Moment hierarchy for the spin-2 Heisenberg model on a partly bond-decorated kisrhombille lattice, J = (−1, 0.5, −0.4, 1)

Spins 2 sit on the infinite kisrhombille lattice with an extra site on each bond of one kind. Its 2D cell has twelve sites (A, B1, B2, C1 to C3, D1 to D6), and B1(1,0) is B1 shifted by (1,0) cells. Each cell's 24 bonds form four symmetry classes:
class 1, J₁ = −1: A–B1, A–B1(1,0), A–B1(0,1), A–B2, A–B2(1,0), A–B2(1,−1) (original bonds, making a connected net)
class 2, J₂ = 0.5: B1–C1, B1–C2, B1–C3(0,−1), B2–C1, B2–C2(−1,1), B2–C3 (original bonds, making a connected net)
class 3, J₃ = −0.4: A–D1, A–D2, A–D3, A–D4, A–D5, A–D6 (making six-arm stars)
class 4, J₄ = 1: C1–D1, C1–D5(−1,0), C2–D3(0,−1), C2–D4, C3–D2, C3–D6(−1,1) (making three-site paths)
H = Σ J Sᵢ·Sⱼ counts each bond once, with ħ = 1. Bound the ground-state energy per site, e.

Bounds and proved ranges are rounded outwards (lower ends down, upper ends up), and a tiny safety margin can shift even round values. Gaps and percentages come from the printed numbers.

Let c₁, c₂, c₃, c₄ be the means of ⟨S·S⟩ over each class. Then e = −0.5 c₁ + 0.25 c₂ − 0.2 c₃ + 0.5 c₄. Squares give a first bound. Their four-spin terms cancel by S×S = iS, and an unbonded pair is given its extreme S·S.
Let S be C1's spin, and L₂ the sum over B1, B2 and L₄ the sum over D1, D5(−1,0). For U = −6.8 S − L₂ − 2L₄ + iS×(0.5 L₂ + L₄) and V = 13.5 + S·(0.5 L₂ + L₄),
  0 ≤ U†·U + V² = 459.69 + 32.65 S·L₂ + 62.8 S·L₄ + 2.5 L₂² + 10L₂·L₄ + 10L₄².
On average S·L₂ = 2c₂, S·L₄ = 2c₄, L₂² ≤ 20, L₂·L₄ ≤ 16 and L₄² ≤ 20, so 65.3 c₂ + 125.6 c₄ ≥ −869.69.
Multiplying by 0.003828 gives e ≥ −3.32918 + R, with the remainder R = −0.5 c₁ + 0.00004 c₂ − 0.2 c₃ + 0.01921 c₄ (rounded away from zero). Since c₁ ≤ 4, c₂ ≥ −6, c₃ ≤ 4 and c₄ ≥ −6, R ≥ −2.9155. So e ≥ −6.2447.

Any state bounds e from above. These repeat a unit along the given cell vectors, perhaps with commuting or disjoint gates on top, so that interval arithmetic can evaluate them on the infinite lattice.
optimized unit | repeated by | e ≤
twelve unentangled spins | (1,0) (0,1) | −5.8 + 10⁻⁶
twelve spins with 24 commuting gates exp(−iθSᶻSᶻ), one a bond, in local axes | (1,0) (0,1) | −6.0763
two 6-site and four 3-site clusters | (1,0) (1,−2) | −6.0883
one 6-site and two 3-site clusters joined by two 2-site gates | (1,0) (0,1) | −6.0960

The matrix ⟨P†Q⟩ over any list of operators is positive semidefinite in every state. A ground state averaged over symmetries keeps its energy, so entries can be equated under translations and 12 point operations, and many vanish or coincide by spin symmetries and time reversal. Optimizing over the remaining entries, or moments, is a semidefinite program, whose dual certificate is verified in interval arithmetic. Lists are centred on A, B1, C1 and D1, with 1 included, and reach is the sum of an operator's sites' distances from the centre, in bonds. For example, with A, B1, D1 as sites 0 to 2, the matrix's real part, summed over components, includes
P \ Q | S₀ | S₁ | S₂ | iS₀×S₁ | iS₀×S₂
S₀ | 6 | c₁ | c₃ | −c₁ | −c₃
S₁ | c₁ | 6 | ⟨S₁·S₂⟩ | c₁ | 0
S₂ | c₃ | ⟨S₁·S₂⟩ | 6 | 0 | c₃
iS₀×S₁ | −c₁ | c₁ | 0 | 36 − c₁ − ⟨(S₀·S₁)²⟩ | 6⟨S₁·S₂⟩ − Re⟨(S₀·S₁)(S₀·S₂)⟩
iS₀×S₂ | −c₃ | 0 | c₃ | 6⟨S₁·S₂⟩ − Re⟨(S₀·S₁)(S₀·S₂)⟩ | 36 − c₃ − ⟨(S₀·S₂)²⟩

rung | operators added (how many at each centre) | moments | e ≥ | relative gap to −6.0960 | uncertified c₁, c₂, c₃, c₄ | seconds
1 | Sᵢ to reach 1 (13+7+5+3) | 18 | −8.7001 | 43% | 6.00, −6.00, 6.00, −6.00 | <0.1
2 | Sᵢ to reach 4 (127+145+83+85) | 296 | −8.7001 | 43% | 6.00, −6.00, 6.00, −6.00 | 0.4
3 | Sᵢ·Sⱼ on bonds to reach 1 (12+6+4+2) | 317 | −8.7001 | 43% | 6.00, −6.00, 6.00, −6.00 | 0.4
4 | Sᵢ×Sⱼ on bonds to reach 1 (12+6+4+2) | 317 | −6.1590 | 1.0% | 3.97, −4.01, 3.86, −4.80 | 0.6
5 | rank-2 SᵢSⱼ on bonds to reach 1 (12+6+4+2) | 317 | −6.1590 | 1.0% | 3.97, −4.01, 3.86, −4.80 | 0.6
6 | products of spins two steps apart to reach 2 (252+135+42+39) | 1259 | −6.1315 | 0.58% | 3.97, −3.97, 3.86, −4.76 | 2
7 | Sᵢ to reach 5 (229+199+169+127) | 1431 | −6.1311 | 0.58% | 3.97, −3.97, 3.86, −4.76 | 4
Rank 2 is the symmetric traceless part of the tensor product, and pairs two steps apart get all three products. The levels of a bond require −c₁ ≥ −4, but rungs 1, 2 and 3 have −6.00, −6.00 and −6.00. Rung 4 has −3.97. Here and below, a list inherits the bound of any list that it contains, where that is higher than its own solve gave.

Starting from rung 6's −6.1315, each group of operators is either dropped or extended by one shell, and the extensions' gains were used to choose rung 7:
operators | e ≥ if dropped | next reach (how many) | moments | e ≥ if extended
Sᵢ | −7.6604 | 5 (229+199+169+127) | 1431 | −6.1311
Sᵢ·Sⱼ on bonds | −6.3099 | 3 (48+48+16+16) | 1756 | −6.1315
Sᵢ×Sⱼ on bonds | −6.3099 | 3 (48+48+16+16) | 2214 | −6.1315
rank-2 SᵢSⱼ on bonds | −6.1315 | 3 (48+48+16+16) | 2654 | −6.1315
products of spins two steps apart | −6.1590 | not run | – | –
Dropping Sᵢ costs most, 1.5289 or 4307% of that rung's gap. Of the extensions that were run, that of Sᵢ gains most, 0.0004 or 1.1% of that rung's gap. Adding Sᵢ×Sⱼ on bonds gained 2.5411 at first, but only 0.1784 of that is lost by dropping them now.

Rung 7 raises the −6.2447 worked out above to −6.1311, with a separate certificate that isn't printed. So −6.1311 ≤ e ≤ −6.0960, which is 0.2960 to 0.3311 below the unentangled state's −5.8. Quantum Monte Carlo on 768 sites at temperature 1/20 gives an uncertified −6.1236 ± 0.0010, 21% of the way from the lower bound to the upper. Minimizing and maximizing a mean under rung 6 and e ≤ −6.0960 bounds it too.
symmetry-averaged mean | rung 7, uncertified | best trial state | proved range
c₁ | 3.969 | 3.983 | ≥ 3.874
c₂ | −3.971 | −3.805 | −4.232 to −3.609
c₃ | 3.863 | 3.839 | not run
c₄ | −4.762 | −4.771 | −4.901 to −4.553
S·S on A–C1 (2 steps) | −3.745 | not run | −4.018 to −3.370
S·S on A–C1(0,1) (2 steps) | −3.653 | not run | −3.974 to −3.213
S·S on A–D1(1,0) (3 steps) | 3.859 | not run | 3.642 to 3.969
S·S on A–D1(0,1) (3 steps) | 3.835 | not run | not run
S·S on A–C1(0,−1) (4 steps) | −3.621 | not run | not run

At other values of J₂, rung 6 and a state with commuting gates, its repeating unit and angles chosen afresh for each row, give these bounds, beside the rung's uncertified means:
J₂ | e ≥ | e ≤ | relative gap | c₁ | c₂ | c₃ | c₄ | S·S on A–C1
−0.1 | −5.0516 | −4.9382 | 2.3% | 3.99 | −2.90 | 3.56 | −4.98 | −3.09
0.1 | −5.3756 | −5.3005 | 1.4% | 4.00 | −3.50 | 3.73 | −4.91 | −3.48
0.3 | −5.7422 | −5.6819 | 1.1% | 3.98 | −3.80 | 3.82 | −4.83 | −3.65
0.7 | −6.5346 | −6.4800 | 0.84% | 3.96 | −4.08 | 3.89 | −4.70 | −3.80
0.9 | −6.9468 | −6.8906 | 0.82% | 3.94 | −4.16 | 3.91 | −4.64 | −3.84
1.3 | −7.7899 | −7.7262 | 0.82% | 3.91 | −4.26 | 3.94 | −4.55 | −3.88